Temple and Schur bounds for Mn₂Fe₂ as a square

Sites 1, 3 are Mn³⁺ (s = 2); sites 2, 4 are Fe³⁺ (s = 5/2). H = Σ J Sᵢ·Sⱼ over 4 bonds (model values, cm⁻¹):
J = 40 on 2–3
J = 30 on 1–2, 1–4, 3–4
Bound E(S), the lowest energy of total spin S, and find the ground state's spin.

Bounds are rounded outwards (lower ones down, upper ones up), and the squared elements w and the terms of Schur's sum are rounded up. Errors and differences come from the printed numbers.

With S(…) summing spins, H is H₀ = 30 S(1,3)·S(2,4) plus V = 10 S₂·S₃. If S(1,3) and S(2,4) have spins a and b, H₀ has Kambe's levels ε = −15 a(a+1) − 15 b(b+1) + 15 S(S+1). Also 10 S₂·S₃ ≥ −10×2×(5/2 + 1) = −70.

By Weyl, a sector's nth level is at least its nth ε − 70; ρ is this bound for n = 2. Its first Kambe state has ⟨H⟩ = η ≥ E, where each bond of V adds J × projection factors × the dot product of the groups it joins. V's squared elements w to other states follow from 6j symbols, and only nonzero ones are listed. Temple gives E ≥ η − Σw/(ρ − η) if η < ρ. The Schur complement gives E ≥ L if L < ρ and Σ w/(ε − 70 − L) ≤ η − L.

S = 1, 13 multiplets: (a, b) = (4, 5) at ε = −720, (4, 4) at −570, (3, 4) at −450, (4, 3) at −450, …
  η = −720 + 10×(1/2)×(1/2)×(−24) = −780, and ρ = −640.
  To (4, 4) at −570: w = 10²×11/36 < 30.56
  To (3, 4) at −450: w = 10²×55/36 < 152.8
  Temple: E ≥ −780 − 183.36/140 ≥ −781.310.
  Schur: L = −780.803 works, as 30.56/140.803 + 152.8/260.803 ≤ 0.2171 + 0.5859 = 0.803 ≤ 0.803.

S = 2, 18 multiplets: (a, b) = (4, 5) at ε = −660, (3, 5) at −540, (4, 4) at −510, (3, 4) at −390, …
  η = −660 + 10×(1/2)×(1/2)×(−22) = −715, and ρ = −610.
  To (3, 5) at −540: w = 10²×3/4 = 75
  To (4, 4) at −510: w = 10²×7/8 = 87.5
  To (3, 4) at −390: w = 10²×11/8 = 137.5
  Temple: E ≥ −715 − 300/105 ≥ −717.858.
  Schur: L = −716.877 works, as 75/106.877 + 87.5/136.877 + 137.5/256.877 ≤ 0.7018 + 0.6393 + 0.5353 = 1.8764 ≤ 1.877.

Diagonalization certifies −780.69625 ≤ E(1) ≤ −780.69624. Errors from that upper end, relative to η − E ≈ −780 + 780.69624 = 0.69624, with Schur and Ritz keeping the lowest Kambe states exactly:
  Weyl: ≥ −790 (1336%)
  Temple: ≥ −781.310 (88%)
  1 state: ≥ −780.803 (15%), ≤ −780 (100%)
  2 states: ≥ −780.757 (8.7%), ≤ −780.187 (73%)
  4 states: ≥ −780.69664 (0.057%), ≤ −780.6930 (0.47%)
  5 states: ≥ −780.69641 (0.024%), ≤ −780.6946 (0.24%)
  10 states: ≥ −780.69625 (<0.01%), ≤ −780.69624 (<0.01%)
Second-order perturbation theory, −780 − 30.56/150 − 152.8/270 ≈ −780.770, is too low by 11% of η − E.

For other spins Weyl gives E(0) ≥ −670 from (4, 4), E(3) ≥ −640 from (4, 5), E(4) ≥ −520 from (4, 5), and no less for the rest. So S = 1 is lowest, by between −716.877 + 780.69624 = 63.81924 and −715 + 780.69625 = 65.69625 cm⁻¹.